A one-dimensional cluster ABC with contact forces

The real line holds one particle A of mass 9, one particle B of mass 5 and one particle C of mass 9. H = Σpᵢ²/2mᵢ + Σgᵢⱼδ(xᵢ − xⱼ) over three pairs (ħ = 1), where g(AB) = −4, g(AC) = 1 and g(BC) = −2. Is ABC stable, and where is the bottom E of its spectrum?

Decimal bounds, including those on the margin of stability, are rounded outwards (lower ones down, upper ones up). Percentages come from the printed bounds.

A pair of reduced mass μ has the cusp exp(−κ|x|), with κ = −μg: κ(AB) = 4 × 45/14 = 90/7, κ(AC) = −1 × 9/2 = −9/2 and κ(BC) = 2 × 45/14 = 45/7. So AB is bound at −½ × 90/7 × 4 = −180/7 and BC is bound at −½ × 45/7 × 2 = −45/7.

Hall–Post: the internal kinetic energy is the sum of the pairs' relative ones with weights (mᵢ + mⱼ)/23, and each weight divides that pair's energy. Dropping the AC repulsion leaves E ≥ −(180/7)/(14/23) − (45/7)/(14/23) = −5175/98 ≥ −52.8062.

Barta: E is at least the least Hψ/ψ of any positive ψ. The product ψ of the three cusps cancels every δ, and decays in each gap at the rate a = Σκ of the pairs spanning it. With vᵢ = −∂ᵢ ln ψ/mᵢ, the three orderings up to reflection have
ordering | a | v | Hψ/ψ = −Σ½mv² | probability
ABC | 117/14, 27/14 | −13/14, 9/7, 3/14 | −1521/392 − 405/98 − 81/392 = −1611/196 | 15/23
ACB | 117/14, 135/7 | −13/14, −17/14, 27/7 | −1521/392 − 2601/392 − 3645/98 = −9351/196 | 3/46
BAC | 135/7, 27/14 | −27/7, 27/14, 3/14 | −3645/98 − 6561/392 − 81/392 = −10611/196 | 13/46
The least value, in BAC, proves E ≥ −10611/196 ≥ −54.1378. The probabilities go as 1/Πa, and averaging gives E ≤ −2187/92 ≤ −23.7717.

The v need not be a gradient. Squaring ∂ᵢ + mᵢvᵢ proves E ≥ −max Σ½mv² whenever the separation speeds of two neighbours, before and after their exchange, add up to at least −2g: 8 for AB, −2 for AC and 4 for BC. The optimum rounds to this, with v reversed and negated in mirror images.
ordering | v | Σ½mv²
ABC | −2.06, 1.54, 1.21 | 31.61365
ACB | −0.44, −1.27, 3.06 | 31.53825
BAC | −2.99, 1.41, 0.24 | 31.5559
In BAC, for instance, BA has 4.4 + 3.6 = 8 with ABC and AC has −1.17 − 0.83 = −2 with BCA. Hence E ≥ −31.61365.

For an upper bound, let the rate in a gap depend freely on the two groups that it separates: a = 13.4 for A–BC, 16.8 for B–AC and 5.3 for C–AB.
ordering | probability | v | Σ½mv² | contacts Σga
ABC | 0.4732 | −67/45, 1.62, 53/90 | 18.10 | −53.6 − 10.6 = −64.2
ACB | 0.1493 | −67/45, −17/45, 3.36 | 38.84 | 13.4 − 33.6 = −20.2
BAC | 0.3775 | −3.36, 23/18, 53/90 | 37.13 | −67.2 + 5.3 = −61.9
The unrounded entries give E ≤ −28.3836, and sums of 3, 8 and 24 such functions give −28.8030, −29.1681 and −29.2067 (0.69 s).

Against E ≤ −29.2067, relative gaps are 81% for Hall–Post, 85% for Barta and 8.1% for the unrounded v, whose bound is −31.5711 (8 ms). Dropping the AC repulsion lowers that to −35.085. Uncertified, the optimum's multipliers (and the trial state) give probability 0.339 (0.437) to ABC, 0.421 (0.395) to BAC and 0.240 (0.168) to ACB, while ⟨δ⟩ is 12.58 (12.69) for AB, 1.87 (3.59) for AC and 7.36 (5.63) for BC.

Thresholds are −180/7 for C + AB, −45/7 for A + BC and 0 for B + AC. So ABC is stable, by at least 3.4924 and at most 5.8569, against C + AB.